Bounds on the spin states of two spin-1/2 ions joined by two ligands at 100°

The cluster has six orbitals and 10 electrons, with model parameters in eV:
- ions A and B: orbital d₁ at ε = −2; U = 4
- ligands L and M: orbitals x and y at ε = −6; U = 3, J = 0.6
Each atom has Σ εᵢnᵢ + U Σ nᵢ↑nᵢ↓, plus Kanamori's (U − 5J/2)nᵢnⱼ − 2J Sᵢ·Sⱼ + J(c†ᵢ↑c†ᵢ↓cⱼ↓cⱼ↑ + h.c.) for each pair of its orbitals. The hopping −t Σσ (c†ᵢσ cⱼσ + h.c.) has t = 0.61 for A(d₁)–L(x) and A(d₁)–M(x); t = −0.61 for B(d₁)–L(x) and B(d₁)–M(x); t = 0.51 for A(d₁)–L(y), B(d₁)–L(y), A(d₁)–M(y) and B(d₁)–M(y).

E(S) is this finite model's lowest energy with total spin S, measured from −28 eV, the rounded minimum without hopping. Which spin is lowest, and how much of the Hilbert space does a proof need?

Bounds are rounded outwards (lower ones down, upper ones up, after a tiny safety margin that can shift even round values). Differences and percentages come from the printed numbers.

Write n(s) for an atom with n electrons and spin s. The atomic multiplets used below are
- A and B: 0(0) at 0; 1(1/2) at −2; 2(0) at 0
- L and M: 2(1) at −10.8; 2(0) at −9.6 and −8.4; 3(1/2) at −12; 4(0) at −12

Sort the states of spin S into classes by the multiplet on each atom, merging classes that differ by a symmetry of the bond pattern. If a state's parts have lengths xₖ, then ⟨H⟩ ≥ Σ fₖxₖ² − 2Σ τₖₗxₖxₗ, where fₖ is class k's atomic energy and τₖₗ, for l < k, is the norm of the hopping between two classes. So this comparison matrix's lowest eigenvalue bounds E(S) from below. The matrix has six classes for S = 0 and four classes for S = 1.

class | A L M B | f | τ to earlier rows, S = 0 | τ to earlier rows, S = 1 | x² at the bound, S = 0 | true weight
1 | 1(1/2) 4(0) 4(0) 1(1/2) | 0 | – | – | 0.598 | 0.700
2 | 2(0) 4(0) 3(1/2) 1(1/2) | 2 | 1.59 to 1 | 1.59 to 1 | 0.339 | 0.277
3 | 2(0) 3(1/2) 3(1/2) 2(0) | 4 | 1.22 to 2 | 1.22 to 2 | 0.019 | 0.015
4 | 2(0) 4(0) 4(0) 0(0) | 4 | 1.59 to 2 | no such state | 0.032 | 0.002
5 | 2(0) 4(0) 2(1) 2(0) | 5.2 | no such state | 1.12 to 2 | – | –
6 | 2(0) 4(0) 2(0) 2(0) | 6.4 | 1.12 to 2 | no such state | 0.007 | 0.006
7 | 2(0) 4(0) 2(0) 2(0) | 7.6 | 1.12 to 2 | no such state | 0.005 | 0.0003

With their entries unrounded, the matrices' lowest eigenvalues are at least −1.1966 and −1.0085. Next, keep all states below a cut in f. Alone they give an upper bound. Keeping their coupling to the rest, whose own block is replaced by floors from its comparison matrix, gives a lower bound. For S = 0 the cuts keep 1, 9 and 15 of 21 states. The last row is a verified diagonalization, and the others took 0.07 s in all.

method | E(0) | E(1)
classes by charge alone | ≥ −1.1585 | ≥ −1.0085
classes by multiplet | ≥ −1.1966 | ≥ −1.0085
cut at 1 eV | [−1.197, 0.001] | [−1.009, 0.001]
cut at 3 eV | [−0.998, −0.878] | [−0.993, −0.878]
cut at 6 eV | [−0.9980, −0.9498] | [−0.9927, −0.9926]
all states | [−0.99799, −0.99798] | [−0.99268, −0.99267]

For S = 0 the multiplet bound misses the last row's upper end by 0.19862 eV, or 20% of |E(0)|, which measures the gain from hopping. Making the true state's couplings between classes all negative changes nothing, so the slack comes from its parts not attaining the norms and floors. Finer classes needn't help: for S = 0, splitting the charge classes by multiplet lowers the bound. The ground state is a singlet, and the triplet is 5.30 to 5.32 meV higher. Given its upper bound, the rows down to the cut at 3 eV already exclude the other spin shown.

With every hopping scaled, the bound by multiplet and a numerical eigenvector give these brackets.

factor | E(0) | E(1) | width/|E(0)|
0.25 | [−0.0793, −0.0773] | [−0.07749, −0.07732] | 2.6%
0.5 | [−0.317, −0.292] | [−0.2941, −0.2920] | 8.6%
1.5 | [−2.396, −1.905] | [−1.924, −1.883] | 26%
2 | [−3.734, −2.917] | [−2.932, −2.864] | 28%